Two qubits with antisymmetric exchange, and one mode with transverse coupling

With Pauli matrices X, Y, Z and an untruncated oscillator a, in units of a's quantum,
H = 0.5(Z₁ + Z₂) + 0.5(X₁Z₂ − Z₁X₂) + a†a + 0.6(X₁ + X₂)(a + a†).
Bound the ground energy E from below, by sums of squares and by constraints on the ground state's moments.

Bounds are rounded outwards (lower ones down, upper ones up). Gaps and percentages come from the printed numbers, unless stated otherwise.

H is real. A Ritz state with up to 12 quanta gives E ≤ −1.92572924, which is S ≈ 0.512 below the uncoupled level at −1.414. Dropping the square A†A with A = 0.6(X₁ + X₂) + a leaves −0.72 + 0.5(Z₁ + Z₂) − 0.72X₁X₂ + 0.5(X₁Z₂ − Z₁X₂), so E ≥ −2.3070, a gap of 0.74 S.

Any other squares A†A may be dropped too, if what remains acts on the qubits alone. Letting A combine a, a† and qubit operators of the same symmetry gives −1.9849, closing 84% of that gap. Further terms in A, the best pair first, with the runners-up in brackets:
X₁X₂a and X₁X₂a†: −1.9304, 99% closed (in their place, the pair with Y₁Y₂a would reach about −1.9569 and that with Z₁Z₂a −1.9569).
Y₁Y₂a and Y₁Y₂a†: −1.9269, 99.7% closed (in their place, the pair with Z₁Z₂a would reach about −1.9269 and that with iY₁a −1.9304).

Pruned and rounded, such a certificate is H = R + Σ Qᵢⱼvᵢ†vⱼ, with Q positive semidefinite and given by its lower triangle:
v = (X₁, Z₁, X₂, Z₂, X₁Z₂, Z₁X₂, a, a†, X₁X₂a, X₁X₂a†),
Q = [0.368; −0.133, 0.059; 0.367, −0.133, 0.368; 0.133, −0.059, 0.133, 0.059; 0.133, −0.059, 0.133, 0.059, 0.059; 0.133, −0.059, 0.133, 0.059, 0.059, 0.059; 0.261, −0.077, 0.261, 0.077, 0.077, 0.077, 0.323; −0.19, 0.077, −0.19, −0.077, −0.077, −0.077, −0.14, 0.109; 0.312, −0.102, 0.312, 0.102, 0.102, 0.102, 0.134, −0.134, 0.384; 0.217, −0.102, 0.217, 0.102, 0.102, 0.102, 0.134, −0.134, 0.14, 0.184].
Expanding reproduces H's terms with oscillators, for example:
X₁a: 0.261 − 0.19 + 0.312 + 0.217 = 0.6
X₂a: 0.312 + 0.217 + 0.261 − 0.19 = 0.6
a†a: 0.323 + 0.109 + 0.384 + 0.184 = 1
iY₁a: 0.102 − 0.102 = 0
Z₁a: −0.077 + 0.077 = 0
iY₂a: 0.102 − 0.102 = 0
Z₂a: 0.077 − 0.077 = 0
iX₁Y₂a: 0.102 − 0.102 = 0
X₁Z₂a: 0.077 − 0.077 = 0
iY₁X₂a: −0.102 + 0.102 = 0
What remains is R = −1.265 − 0.118(X₁ − X₂) + 0.234(Z₁ + Z₂) − 0.466X₁X₂ + 0.234(X₁Z₂ − Z₁X₂) − 0.118(Y₁Y₂ − Z₁Z₂), whose lowest eigenvalue gives E ≥ −1.967. This short version closes 89% of the first gap.

Allowing every A that is linear in the oscillator is the same as minimizing ⟨H⟩ over moments of degree 2 with all ⟨A†A⟩ ≥ 0, and gives −1.92638. An eigenstate also has ⟨[H, O]⟩ = 0, which that optimum violates. Of the most violated cases, these four gain most, with shares from unrounded bounds:
[H, X₂a] = −0.6 − 0.6X₁X₂ − X₂a + iY₂a + iX₁Y₂a has the mean 0.0037. Imposed alone, it closes 1.7% of what is left.
[H, X₁a] = −0.6 − 0.6X₁X₂ − X₁a + iY₁a − iY₁X₂a has the mean 0.0037. Imposed alone, it closes 1.7% of what is left.
[H, X₁X₂a²] = −1.2(X₁a + X₂a) − i(Y₁a² − Y₂a²) − 2X₁X₂a² + i(X₁Y₂a² + Y₁X₂a²) has the mean 0.0051. Imposed alone, it closes under 1% of what is left.
[H, X₁a²] = −1.2a − 1.2X₁X₂a − 2X₁a² + iY₁a² − iY₁X₂a² has the mean −0.0025. Imposed alone, it closes under 1% of what is left.
A ground state has ⟨O†[H, O]⟩ ≥ 0 as well, since O cannot lower its energy. One case limits the fourth moment:
O = a²: ⟨1.2(X₁a†²a + X₂a†²a) + 2a†²a²⟩ ≤ 0.

In the table O runs over the products whose commutator fits the degree, and ⟨Oᵢ†[H, Oⱼ]⟩ is a positive matrix.
constraints | moments | lower bound | gap/S | time
degree 2: squares | 51 | −1.92638 | 0.0013 | 10 ms
and [H, O] | 51 | −1.92602 | 5.7e-4 | 10 ms
and O†[H, O] | 51 | −1.92602 | 5.7e-4 | 40 ms
degree 4: squares alone | 125 | −1.92638 | 0.0013 | 50 ms
and O†[H, O] for O = a² | 125 | −1.925774 | 8.7e-5 | 30 ms
and [H, O] | 125 | −1.925752 | 4.4e-5 | 40 ms
and O†[H, O] | 125 | −1.92572953* | 5.7e-7 | 0.2 s
*Proved, but the solver was too inaccurate to tell whether these constraints give more.
Squares of degree 4 alone gain nothing, as their quartic terms cannot cancel. The solver's residuals are bounded with the ground state's ‖aᵏψ‖ ≤ 1.2ᵏ, which follows from taking those powers for O. Maximizing ⟨H⟩ under the last row's constraints gives E ≤ −1.9257289 with no trial state.

With ⟨H⟩ held below the Ritz bound, the sixth row encloses these moments of the equal mixture of ground states:
moment | first row's optimum (uncertified) | proved
⟨Z₁⟩ | −0.466 | [−0.468, −0.465]
⟨Z₂⟩ | −0.466 | [−0.468, −0.465]
⟨X₁Z₂⟩ | −0.466 | [−0.468, −0.465]
⟨Z₁X₂⟩ | 0.466 | [0.465, 0.468]
⟨X₁a⟩ | −0.701 | [−0.702, −0.700]
⟨X₂a⟩ | −0.701 | [−0.702, −0.700]
⟨a²⟩ | 0.841 | [0.840, 0.842]
⟨a†a⟩ | 0.689 | [0.688, 0.691]